How a potential on O polarizes the rest of hydrogen peroxide

Hydrogen peroxide, HOOH, is a chain H–O–O–H with dihedral angle τ (0° is cis), with its middle bond along z. It has O–H = 0.97 Å, O–O = 1.44 Å, ∠HOO = 100° and τ = 121°. Ĥ is the Coulomb Hamiltonian of 14 electrons (4 more are frozen) in 10 orbitals: 2a² 2b² 3b² 3a² 4a² 5a² 4b² of Hartree–Fock (RHF) in cc-pVDZ, and the 3 virtual combinations closest to the STO-3G space. Its rounded integrals define a finite-basis problem, not the continuum one. Energies are in Eh, with totals counted from E(RHF) = −150.784 Eh. The Fock levels are 2a −1.472 (87% on O), 2b −1.204 (82% on O), 3b −0.706 (85% on O), 3a −0.699 (80% on O), 4a −0.603 (99% on O), 5a −0.513 (96% on O), 4b −0.469 (98% on O), 5b 0.361 (98% on O), 6a 0.529 (62% on H) and 6b 0.552 (63% on H). Percentages are uncertified weights of orbitals on sets of like atoms and, below, of vectors in excitations i → a of the RHF determinant (only the largest are listed).

ψ is the lowest of 2500 ¹A states (in C₂), with energy E₀. Let O_b be the number of valence electrons on atom b, in Löwdin-orthogonalized projections of the valence STO-3G functions. Adding −εO_a to Ĥ, where a is one of the O atoms, changes ⟨O_b⟩ by εR_b to first order. Bound R_b, first when b is one of the H atoms, 1 bond away. Bounds are rounded outwards. Widths are taken from the printed bounds; other table entries, intermediate steps and diagnostics use unrounded values.

As an exception, the self-response's ratio to the uncoupled one comes from the printed numbers. Its range is rounded outwards.

R_b = 2⟨f|K⁻¹|g⟩, where K = Ĥ − E₀, and f and g are the parts of O_aψ and O_bψ orthogonal to ψ. An untimed diagonalization, then verified, supplies ψ and the gap in K ⪰ Δ for each symmetry in which f has a part:
symmetry | states | lowest state | Δ | f consists of | ‖f‖ | ‖g‖ | ⟨f, g⟩
¹A | 2499 | 89% 4b → 5b | 0.290 | 24% 2b → 6b and 24% 3a → 6a | 0.4338 | 0.4338 | −0.1882
¹B | 2450 | 68% 5a → 5b | 0.350 | 23% 4a → 5b and 18% 2a → 5b | 0.686 | 0.4439 | −0.1587

For any x and y, with residuals r = f − Kx and s = g − Ky, J = ⟨f, y⟩ + ⟨x, s⟩ is off by ⟨r|K⁻¹|s⟩. As ‖2K⁻¹ − 1/Δ‖ ≤ 1/Δ, R_b lies in 2J + (⟨r, s⟩ ± ‖r‖‖s‖)/Δ, summed over symmetries (Barnsley–Robinson). With x = y = 0 this is (−0.1882 ± 0.4338×0.4338)/0.290 + (−0.1587 ± 0.6860×0.4439)/0.350 ≈ [−2.63, 0.42]. Taking x = f/ω, with f's mean excitation energy ω = 1.16 and 1.17, and y likewise, gives −0.5445 + (−0.01314 ± 0.1146×0.1146)/0.290 + (−0.005791 ± 0.1840×0.1400)/0.350 ≈ [−0.73, −0.48]. Later rows make J stationary in larger spaces: the span of O_cψ over all atoms c, or excitations of the determinant. Widths are relative to the uncertified R_b = −0.566.
x and y | dimension | ms | 2J | centre shift | ± | R_b | relative width | R_a
x = y = 0 | 0 | 42 | 0 | −1.103 | 1.519 | [−2.63, 0.42] | 539% | [0.00, 3.99]
x ∝ f, y ∝ g | 2 | 62 | −0.545 | −0.062 | 0.119 | [−0.73, −0.48] | 44% | [1.12, 1.42]
span of all O_cψ | 3 | 57 | −0.538 | −0.052 | 0.111 | [−0.71, −0.47] | 42% | [1.14, 1.41]
singles | 21 | 130 | −0.463 | −0.395 | 0.502 | [−1.37, −0.35] | 180% | [1.02, 2.46]
up to doubles | 252 | 130 | −0.476 | −0.36 | 0.433 | [−1.27, −0.40] | 154% | [1.05, 2.33]
up to triples | 1183 | 150 | −0.5622 | −0.0215 | 0.0242 | [−0.608, −0.559] | 8.7% | [1.213, 1.282]
up to quadruples | 2989 | 350 | −0.5642 | −0.0108 | 0.0113 | [−0.587, −0.563] | 4.2% | [1.216, 1.251]
up to quintuples | 4459 | 790 | −0.565885 | −0.000174 | 0.000185 | [−0.56625, −0.56587] | 0.067% | [1.21896, 1.21948]

Pooling the symmetries, with one gap and total norms, would make the doubles' interval 1.2 times as wide. The 3 vectors made from the correlated ψ give an interval 3.6 times narrower than the 252 excitations of the determinant.

For all atoms, beside the uncertified sum over uncoupled RHF orbitals:
b | bonds from O | ⟨f, g⟩ | uncoupled | x ∝ f, y ∝ g | span of all O_cψ | up to quintuples | first of all the trial spaces to fix the sign
O | 0 | 0.6589 | 1.560 | [1.12, 1.42] | [1.14, 1.41] | [1.21896, 1.21948] | x ∝ f, y ∝ g
O | 1 | −0.2824 | −0.906 | [−0.68, −0.39] | [−0.67, −0.40] | [−0.52419, −0.52367] | x ∝ f, y ∝ g
H | 1 | −0.3470 | −0.645 | [−0.73, −0.48] | [−0.71, −0.47] | [−0.56625, −0.56587] | x ∝ f, y ∝ g
H | 2 | −0.0295 | −0.009 | [−0.26, −0.01] | [−0.27, −0.03] | [−0.12942, −0.12904] | x ∝ f, y ∝ g

Alternation of the sign with the number of bonds provably fails at the H 2 bonds away. By the best bounds on R_a, the self-response is 0.78 to 0.79 times the uncoupled one.